Consistent marginals for the spin-5/2 Heisenberg chain with single-ion anisotropy

Each site n ∈ ℤ has a spin Sₙ of length 5/2 (ħ = 1), and

H = Σₙ [Sₙ·Sₙ₊₁ + (Sᶻₙ)²].

Bound the ground-state energy per site, e, by requiring a cluster's density matrix to look translation invariant.

Gaps and percentages come from the printed, rounded numbers.

On S₁S₂S₃, sharing each term equally among its copies gives

K = (1/2) (S₁·S₂ + S₂·S₃) + (1/3) [(Sᶻ₁)² + (Sᶻ₂)² + (Sᶻ₃)²],

whose translates add up to H. The lowest sectors of K begin at −6.34104 for total Sᶻ = ±½ (27 states), −5.783 for ±3/2 (25) and −4.637 for ±5/2 (21). So e ≥ −6.342 (bounds are verified and rounded outwards). Averaged over translations, the true state has the same reduced density matrix (marginal) on S₁S₂ and S₂S₃, and minimizing ⟨K⟩ under that condition raises the bound to −6.224. To see what matters, each row below requires one more operator to have the same mean on all its copies in the cluster. Each was picked for its gain and simplicity, from up to 13 tried at that step.

operator | copies' means in the previous optimal density matrix | e ≥ | part of the full gain so far
(Sᶻₙ)² | 0.79, 1.19, 0.79 | −6.224 | 100%

The multipliers of these conditions add terms that cancel between translates. Rounded, they give the certificate

K′ = 0.5 S₁·S₂ + 0.5 S₂·S₃ + (Sᶻ₂)².

The lowest sectors of K′ begin at −6.2261 for total Sᶻ = ±½, −6.028 for ±3/2 and −5.583 for ±5/2. So e ≥ −6.227. The last row's −6.224 uses the multipliers before rounding, in a separate certificate.

Matrix-product states of bond dimension χ give e ≤ −5.775 (χ = 2), −5.868 (χ = 4), −5.883 (χ = 8), −5.884 (χ = 16) and −5.885 (χ = 32). The best product state found has −5.193, so the correlation energy is about 0.692. The table's three lower bounds impose no condition, equal means for the terms of H, and equal marginals. The gap from the third to −5.885 is given relative to the correlation energy.

cluster | states | no condition | terms of H | marginals | gap | time
S₁S₂ | 36 | −7.082 | −7.082 | −7.082 | 173% | 0.4 s
S₁S₂S₃ | 216 | −6.342 | −6.224 | −6.224 | 49% | 0.3 s
S₁…S₄ | 1296 | −6.245 | −6.101 | −6.101 | 31% | 4 s

Hence −6.101 ≤ e ≤ −5.885. The lower bound comes from the marginals on S₁…S₄, by a separate certificate that is not printed. On S₁…S₄, operators outside H add nothing to the digits of −6.101.

uncertified mean | optimum on 3 spins | on 4 | trial state
Sₙ·Sₙ₊₁ | −7.146 | −7.052 | −6.853
(Sᶻₙ)² | 0.923 | 0.951 | 0.968

The optimum has entropy 1.00 bits on S₁S₂S₃ but 2.05 on S₁S₂, a drop that no translation-invariant state can have. On S₁…S₄ the drop is 2.0 bits.

With coefficient g on O = (Sᶻₙ)², equal marginals within S₁S₂S₃ and freshly optimized trial states with χ ≤ 16 give:

g | e ≥ | e ≤ | product state | gap | ⟨O⟩ at the optimum | in the trial state
0.25 | −7.028 | −6.754 | −5.952 | 34% | 1.299 | 1.455
0.5 | −6.730 | −6.423 | −5.679 | 41% | 1.120 | 1.216
1 | −6.224 | −5.884 | −5.193 | 49% | 0.923 | 0.968
1.5 | −5.796 | −5.439 | −4.767 | 53% | 0.796 | 0.825
2 | −5.422 | −5.052 | −4.386 | 56% | 0.707 | 0.728